Three polarized electrons on a sphere around a monopole

Three polarized electrons move on a continuous sphere of radius R = 8 bohr, pierced evenly by eight flux quanta (all Landau levels, no Zeeman term). In units of R and ħ²/mR², and with kinetic momenta π, H = Σ½πᵢ² + ΣV over three pairs, with V = 8/r along the chord r. E is the lowest level with L = 6.

Bounds are rounded outwards (lower ones down, upper ones up). Gaps come from the printed numbers.

Shells l = 4, 5, 6, 7, … have energies 2, 7, 13, 20, … This symmetry first occurs in the configuration (4)³, and has 1, 4, 4, 4, 2, 9, 4, … multiplets at kinetic energies 6, 11, 16, 17, 21, 22, 24, … So r ≤ 2 gives E ≥ 6 + 3 × 4 = 18.

In Legendre polynomials 1/r = ΣPₖ and r = 4/3 − (4/5)P₁ − (4/21)P₂ − (4/45)P₃ − (4/77)P₄ − … By exchange symmetry and angular momentum J, that state and the first of some other symmetries have these numbers of pairs.
pair | J | ⟨1/r⟩ = ⟨P₀⟩ + ⟨P₁⟩ + … | ⟨r⟩ | L = 6 | L = 5 | L = 7 | L = 4
(4)², antisymmetric | 1 | 1 − 19/25 + 119/275 − 49/275 + 7/143 + … = 228/425 | 3024/1615 | 0 | 13/15 | 0 | 11/30
(4)², antisymmetric | 3 | 1 − 14/25 + 334/3025 + 191/3025 − 73/1573 + … ≈ 0.57654 | 1.7568 | 4/11 | 14/55 | 85/99 | 686/495
(4)², antisymmetric | 5 | 1 − 1/5 − 133/605 + 49/605 + 581/20449 + … ≈ 0.67882 | 1.5269 | 25/13 | 10/13 | 64/117 | 5/18
(4)², antisymmetric | 7 | 1 + 8/25 − 392/3025 − 392/3025 − 784/20449 + … ≈ 1.0171 | 1.1157 | 102/143 | 476/429 | 228/143 | 32/33
For L = 6, first order is 6 + 8 × (0.2097 + 1.3054 + 0.7255), so E ≤ 23.925. Bazley's V ≥ Π(ΠV⁻¹Π)⁻¹Π, with Π projecting on this configuration, puts 1/⟨r⟩ for ⟨1/r⟩, giving 6 + 8 × (0.2070 + 1.2595 + 0.6393) ≈ 22.846, but the untouched levels start at 11, so only that much is proved.

Projecting V + c on all products under a kinetic cut leaves the others above cut − 3c. For example 1/(V + 11.3) ≈ 0.0556 − 0.0152P₁ − 0.00887P₂ − 0.00579P₃ − … Against Rayleigh–Ritz there, relative to the Coulomb shift 16.9:
cut | multiplets | c | lower | upper | gap | time
16 | 5 | 0 | 16.000 | 22.950 | 41% | 10 ms
22 | 15 | 0 | 22.000 | 22.895 | 5.3% | 20 ms
32 | 46 | 3 | 22.8736 | 22.8776 | 0.024% | 0.10 s
42 | 93 | 6.3 | 22.8747 | 22.8768 | 0.012% | 0.33 s
57 | 190 | 11.3 | 22.87538 | 22.87626 | 0.0052% | 1.4 s
At the last cut c = 0 would give 22.87492. Altogether 22.87538 ≤ E ≤ 22.87626. In the trial state's main configurations, the projected (and trial) state has weight 0.869 (0.869) in (4)³, 0.125 (0.126) in (4)²(5), 0.002 (0.002) in (4)²(6) and 0.002 (0.002) in (4)(5)², and its pairs average P₁ ≈ −0.236 (−0.236), P₂ ≈ −0.169 (−0.169) and P₃ ≈ 0.074 (0.074).

The same method encloses those other symmetries' lowest levels.
symmetry | first in | first order | lowest level | against E
L = 5 | (4)³ | 6 + 8 × (0.4649 + 0.1468 + 0.5222 + 1.1285) ≈ 24.099 | [23.0030, 23.0057] | 0.12674 to 0.13032 above
L = 7 | (4)³ | 6 + 8 × (0.4950 + 0.3713 + 1.6217) ≈ 25.904 | [24.2967, 24.3008] | 1.42044 to 1.42542 above
L = 4 | (4)³ | 6 + 8 × (0.1967 + 0.7990 + 0.1886 + 0.9863) ≈ 23.365 | [22.3859, 22.3882] | 0.48718 to 0.49036 below